Four spins coupled to three boson modes

X and Z are Pauli matrices, a string is a product of them, and a₁, a₂ and a₃ annihilate bosons. Enclose the lowest eigenvalue E₀ of
  (a) H = −4X₁ − 3X₂ − 2X₃ − 4X₄ + a₁†a₁ + (a₁ + a₁†)(2Z₁ + 2Z₂ + Z₄) + 4a₂†a₂ + (a₂ + a₂†)(2Z₂ + 2Z₃) + a₃†a₃ + (a₃ + a₃†)(2Z₂ + Z₃ + Z₄)
  (b) H = −2X₁ − 2X₂ − 2X₃ − X₄ + 2a₁†a₁ + (a₁ + a₁†)(Z₁ + Z₂ + Z₄) + a₂†a₂ + (a₂ + a₂†)(Z₂ − Z₃) + a₃†a₃ + (a₃ + a₃†)(Z₂ + 2Z₃ + 2Z₄)
  (c) H = −2X₁ − 2X₂ − 3X₃ − X₄ + 2a₁†a₁ + (a₁ + a₁†)(2Z₁ + Z₂ + 2Z₄) + 4a₂†a₂ + (a₂ + a₂†)(Z₂ − Z₃) + a₃†a₃ + (a₃ + a₃†)(Z₂ + Z₃ + Z₄)

Bounds are rounded outwards (lower ones down, upper ones up). Percentages come from the rounded numbers as printed.

(a) A mode of frequency ω that couples to a spin operator Q has ωa†a + (a + a†)Q = ω(a + Q/ω)†(a + Q/ω) − Q²/ω. The first term is nonnegative, and is dropped. Here Q²/ω is
  (2Z₁ + 2Z₂ + Z₄)²/1 = 9 + 8Z₁Z₂ + 4Z₁Z₄ + 4Z₂Z₄, for a₁
  (2Z₂ + 2Z₃)²/4 = 2 + 2Z₂Z₃, for a₂
  (2Z₂ + Z₃ + Z₄)²/1 = 6 + 4Z₂Z₃ + 4Z₂Z₄ + 2Z₃Z₄, for a₃
so H ≥ −17 + K, with K = −4X₁ − 3X₂ − 2X₃ − 4X₄ − 8Z₁Z₂ − 4Z₁Z₄ − 8Z₂Z₄ − 6Z₂Z₃ − 2Z₃Z₄. On any set of mutually anticommuting strings P, Σ⟨P⟩² ≤ 1, because the operator Σ⟨P⟩P has the mean Σ⟨P⟩² and squares to that same number. These inequalities can be added with weights. The weighted sets
  4 × {X₁, Z₁Z₂}
  2 × {X₂, Z₂Z₃}
  1 × {X₃, Z₂Z₃}
  2 × {X₄, Z₁Z₄}
  1 × {X₂, Z₂Z₄}
  3 × {X₄, Z₂Z₄}
  1 × {X₃, Z₃Z₄}
add up to 4⟨X₁⟩² + 3⟨X₂⟩² + 2⟨X₃⟩² + 5⟨X₄⟩² + 4⟨Z₁Z₂⟩² + 2⟨Z₁Z₄⟩² + 4⟨Z₂Z₄⟩² + 3⟨Z₂Z₃⟩² + ⟨Z₃Z₄⟩² ≤ 14. By Cauchy–Schwarz, with each squared coupling divided by its coefficient in that sum,
  ⟨K⟩² ≤ 14·(16/4 + 9/3 + 4/2 + 16/5 + 64/4 + 16/2 + 64/4 + 36/3 + 4) = 4774/5,
so E₀ ≥ −47.8999.

For an upper bound, give the spins (⟨Z⟩, ⟨X⟩) = (−0.96, 0.28), (−1, 0), (−0.96, 0.28), (−0.96, 0.28), so that ⟨Q⟩ is −4.88 for a₁, −3.92 for a₂ and −3.92 for a₃. A coherent state with a = −⟨Q⟩/ω adds −⟨Q⟩²/ω, and ⟨H⟩ = −4·0.28 − 2·0.28 − 4·0.28 − 23.8144 − 0.25·15.3664 − 15.3664 = −45.8224.

Hence −47.8999 ≤ E₀ ≤ −45.8224, a gap of 4.5% of the trial energy's depth below the mean over all spin states with no bosons (at 0).

(b) Here Q²/ω is
  (Z₁ + Z₂ + Z₄)²/2 = 3/2 + Z₁Z₂ + Z₁Z₄ + Z₂Z₄, for a₁
  (Z₂ − Z₃)²/1 = 2 − 2Z₂Z₃, for a₂
  (Z₂ + 2Z₃ + 2Z₄)²/1 = 9 + 4Z₂Z₃ + 4Z₂Z₄ + 8Z₃Z₄, for a₃
so H ≥ −25/2 + K, with K = −2X₁ − 2X₂ − 2X₃ − X₄ − Z₁Z₂ − Z₁Z₄ − 5Z₂Z₄ − 2Z₂Z₃ − 8Z₃Z₄. The weighted sets
  2 × {X₁, Z₁Z₂}
  3 × {X₂, Z₂Z₃}
  2 × {X₁, Z₁Z₄}
  6 × {X₂, Z₂Z₄}
  2 × {X₄, Z₂Z₄}
  9 × {X₃, Z₃Z₄}
  3 × {X₄, Z₃Z₄}
add up to 4⟨X₁⟩² + 9⟨X₂⟩² + 9⟨X₃⟩² + 5⟨X₄⟩² + 2⟨Z₁Z₂⟩² + 2⟨Z₁Z₄⟩² + 8⟨Z₂Z₄⟩² + 3⟨Z₂Z₃⟩² + 12⟨Z₃Z₄⟩² ≤ 27. By Cauchy–Schwarz,
  ⟨K⟩² ≤ 27·(4/4 + 4/9 + 4/9 + 1/5 + 1/2 + 1/2 + 25/8 + 4/3 + 64/12) = 13911/40,
so E₀ ≥ −31.1488.

For an upper bound, give the spins (⟨Z⟩, ⟨X⟩) = (−0.8, 0.6), (−0.96, 0.28), (−1, 0), (−1, 0), so that ⟨Q⟩ is −2.76 for a₁, 0.04 for a₂ and −4.96 for a₃. Then ⟨H⟩ = −2·0.6 − 2·0.28 − 0.5·7.6176 − 0.0016 − 24.6016 = −30.172.

Hence −31.1488 ≤ E₀ ≤ −30.172, a gap of 3.2% of the trial energy's depth below the mean over all spin states with no bosons (at 0).

(c) Here Q²/ω is
  (2Z₁ + Z₂ + 2Z₄)²/2 = 9/2 + 2Z₁Z₂ + 4Z₁Z₄ + 2Z₂Z₄, for a₁
  (Z₂ − Z₃)²/4 = 1/2 − (1/2)Z₂Z₃, for a₂
  (Z₂ + Z₃ + Z₄)²/1 = 3 + 2Z₂Z₃ + 2Z₂Z₄ + 2Z₃Z₄, for a₃
so H ≥ −8 + K, with K = −2X₁ − 2X₂ − 3X₃ − X₄ − 2Z₁Z₂ − 4Z₁Z₄ − 4Z₂Z₄ − (3/2)Z₂Z₃ − 2Z₃Z₄. The weighted sets
  1 × {X₁, Z₁Z₂}
  1 × {X₃, Z₂Z₃}
  1 × {X₁, Z₁Z₄}
  1 × {X₄, Z₁Z₄}
  2 × {X₂, Z₂Z₄}
  1 × {X₃, Z₃Z₄}
add up to 2⟨X₁⟩² + 2⟨X₂⟩² + 2⟨X₃⟩² + ⟨X₄⟩² + ⟨Z₁Z₂⟩² + 2⟨Z₁Z₄⟩² + 2⟨Z₂Z₄⟩² + ⟨Z₂Z₃⟩² + ⟨Z₃Z₄⟩² ≤ 7. By Cauchy–Schwarz,
  ⟨K⟩² ≤ 7·(4/2 + 4/2 + 9/2 + 1 + 4 + 16/2 + 16/2 + (9/4)/1 + 4) = 1001/4,
so E₀ ≥ −8 − √1001/2 ≥ −23.8193.

For an upper bound, give the spins (⟨Z⟩, ⟨X⟩) = (0.96, 0.28), (0.96, 0.28), (0.8, 0.6), (1, 0), so that ⟨Q⟩ is 4.88 for a₁, 0.16 for a₂ and 2.76 for a₃. Then ⟨H⟩ = −2·0.28 − 2·0.28 − 3·0.6 − 0.5·23.8144 − 0.25·0.0256 − 7.6176 = −22.4512.

Hence −23.8193 ≤ E₀ ≤ −22.4512, a gap of 6.1% of the trial energy's depth below the mean over all spin states with no bosons (at 0).